Relaxation rate of a kinetically constrained spin chain

In equilibrium the sites of an infinite chain independently hold 0 or 1, with probabilities 1/2 and 1/2. Site i is redrawn at rate 1 in the surroundings 0·11, 1·00, 1·11 and at rate 2 in the surroundings 1·01, 1·10 (the dot is site i), and is frozen otherwise. Bound the generator's gap Δ.

All bounds are rounded outwards (lower ones down, upper ones up). The percentage width comes from the printed bounds.

Minus the generator is H = Σhᵢ, where hᵢ = g(1 − average over site i), and the rate g depends on the context, which is written with a dot for that site. A site with 11 on its right is always mobile, so that string can spread to free any site, and only constants are invariant.

On 2 free sites (in parentheses) between fixed ones, the nonzero blocks of H are
0(00,01,10,11)11: [[1,−1,0,0], [−1,2,0,−1], [0,0,1,−1], [0,−1,−1,2]]/2, characteristic polynomial x(x − 1)(2x² − 4x + 1), eigenvalues 0, (2 − √2)/2, 1, (2 + √2)/2
0(01,10,11)10: [[1,0,−1], [0,2,−2], [−1,−2,3]]/2, characteristic polynomial x(2x² − 6x + 3), eigenvalues 0, (3 − √3)/2, (3 + √3)/2
0(10,11)00: [[1,−1], [−1,1]]/2, eigenvalues 0, 1
0(10,11)01: [[1,−1], [−1,1]], eigenvalues 0, 2
1(00,01,10,11)00: [[1,0,−1,0], [0,2,0,−2], [−1,0,2,−1], [0,−2,−1,3]]/2, characteristic polynomial x(4x³ − 16x² + 17x − 4), eigenvalues 0, 0.329, 1.26, 2.41
1(00,01,10,11)01 (and 1 more with this spectrum): [[1,0,−1,0], [0,2,0,−2], [−1,0,3,−2], [0,−2,−2,4]]/2, characteristic polynomial x(2x³ − 10x² + 13x − 4), eigenvalues 0, 0.449, 1.43, 3.12
1(00,01,10,11)11: [[3,−1,−2,0], [−1,2,0,−1], [−2,0,3,−1], [0,−1,−1,2]]/2, characteristic polynomial x(x − 1)(2x² − 8x + 7), eigenvalues 0, 1, (4 − √2)/2, (4 + √2)/2

On 3 free sites, the slowest blocks of H are
0(000,001,010,011,100,101,110,111)11: [[1,−1,0,0,0,0,0,0], [−1,2,0,−1,0,0,0,0], [0,0,1,−1,0,0,0,0], [0,−1,−1,3,0,0,0,−1], [0,0,0,0,3,−1,−2,0], [0,0,0,0,−1,2,0,−1], [0,0,0,0,−2,0,3,−1], [0,0,0,−1,0,−1,−1,3]]/2, characteristic polynomial x(x − 1)(16x⁶ − 128x⁵ + 384x⁴ − 536x³ + 348x² − 90x + 7), eigenvalues 0, 0.135, 0.329, 1, 1.11, …
1(000,001,010,011,100,101,110,111)00: [[1,0,0,0,−1,0,0,0], [0,2,0,0,0,−2,0,0], [0,0,3,−1,0,0,−2,0], [0,0,−1,2,0,0,0,−1], [−1,0,0,0,2,0,−1,0], [0,−2,0,0,0,4,0,−2], [0,0,−2,0,−1,0,4,−1], [0,0,0,−1,0,−2,−1,4]]/2, characteristic polynomial x(32x⁷ − 352x⁶ + 1520x⁵ − 3296x⁴ + 3810x³ − 2278x² + 619x − 56), eigenvalues 0, 0.174, 0.417, 1.05, 1.43, …

Upper bounds. A test function Σₓe^(ikx)uₓ gives Δ ≤ f/S, its Dirichlet form over its variance, per site. Below, [w] is 1 where the string w occurs and 0 elsewhere. For u = [000000] at k = 0, f sums probability × rate × |change|² over one direction of each move that contributes: 00000(1→0)11 1/256 × 1/2 × 1; 1(1→0)00000 1/128 × 1/2 × 1. S is the Fourier sum of the covariances at all distances. The best few distinct bounds from each length of string, with k the best multiple of π/2 or π/3 for each u:
u | mean | covariance at distance 0, 1, … | k | S | f | Δ ≤
[0] | 1/2 | 1/4 | 0 | 1/4 | 7/32 | 7/8
[00] | 1/4 | 3/16, 1/16 | 0 | 5/16 | 1/8 | 2/5
[01] | 1/4 | 3/16, −1/16 | π | 5/16 | 7/32 | 7/10
[000] | 1/8 | 7/64, 3/64, 1/64 | 0 | 15/64 | 3/64 | 1/5
[001] | 1/8 | 7/64, −1/64, −1/64 | π/2 | 9/64 | 7/64 | 7/9
[0000] | 1/16 | 15/256, 7/256, 3/256, 1/256 | 0 | 37/256 | 3/128 | 6/37
[00000] | 1/32 | 31/1024, 15/1024, 7/1024, 3/1024, … | 0 | 83/1024 | 3/256 | 12/83
[000000] | 1/64 | 63/4096, 31/4096, 15/4096, 7/4096, … | 0 | 177/4096 | 3/512 | 8/59
Optimizing u on 2, 3, 7, 9 sites (2, 4, 64, 256 parameters, 0.5 s) gives Δ ≤ 0.376, 0.191, 0.0920, 0.0797 at k = 0.

Lower bounds. Let εₘ be the least nonzero level of m consecutive terms with the worst fixed boundary. Terms more than 2 apart commute, so their products are ≥ 0, and ‖h‖ ≤ 2. Squaring the block and adding its translates, as Knabe did, then gives Δ ≥ (mεₘ − 2² × 2)/(m − 2), which no length below makes positive. More flexibly, a semidefinite program makes Σᵢⱼhᵢhⱼ/(m − |i − j|) − γΣhᵢ/m + Y⊗1 − 1⊗Y ≥ 0 on the block, where Y acts on the excited states of m − 1 terms, within each class of strings that they connect. Over all translates Y cancels and only distant products are missing, so H² ≥ γH and Δ ≥ γ.
m | largest matrix | εₘ ≥ | that boundary | unknowns in Y | γ | seconds
3 | 8 | 0.1347 | 0…11 | 35 | fails (≈ −0.39) | 0.03
4 | 16 | 0.0835 | 0…11 | 191 | 0.00202 | 0.08
5 | 32 | 0.0605 | 0…11 | 887 | 0.0178 | 0.4
6 | 64 | 0.0482 | 0…11 | 3815 | 0.0186 | 17
7 | 128 | 0.0408 | 0…11 | – | not run | 0.09
8 | 256 | 0.0360 | 0…11 | – | not run | 0.4

What mattered at m = 5. Each version of that inequality is limited by a worst block state (uncertified), whose products at distance 0, 1, … add up to about the best γ, in units of its energy. With Y = 0 it has 28, 29, 29, 8, 6% of its energy on successive terms, whereas Y forces equal shares.
version | % of its energy in the leading contexts | products by distance | γ
Y = 0 | 0·11: 73, 1·10: 9, 1·01: 7, 1·00: 6, the rest: 5 | 1.159, −0.497, −1.096, 0.044, 0.001 | none
no products beyond distance 2 | 0·11: 64, 1·00: 14, 1·10: 11, 1·11: 6, the rest: 5 | 1.161, −0.708, −0.570 | none
full | 0·11: 89, 1·00: 4, 1·01: 3, 1·10: 2, the rest: 2 | 1.0512, −0.6525, −0.4379, 0.0560, 0.0010 | 0.0178

So 0.0186 ≤ Δ ≤ 0.0797, a width of 77% of the upper bound.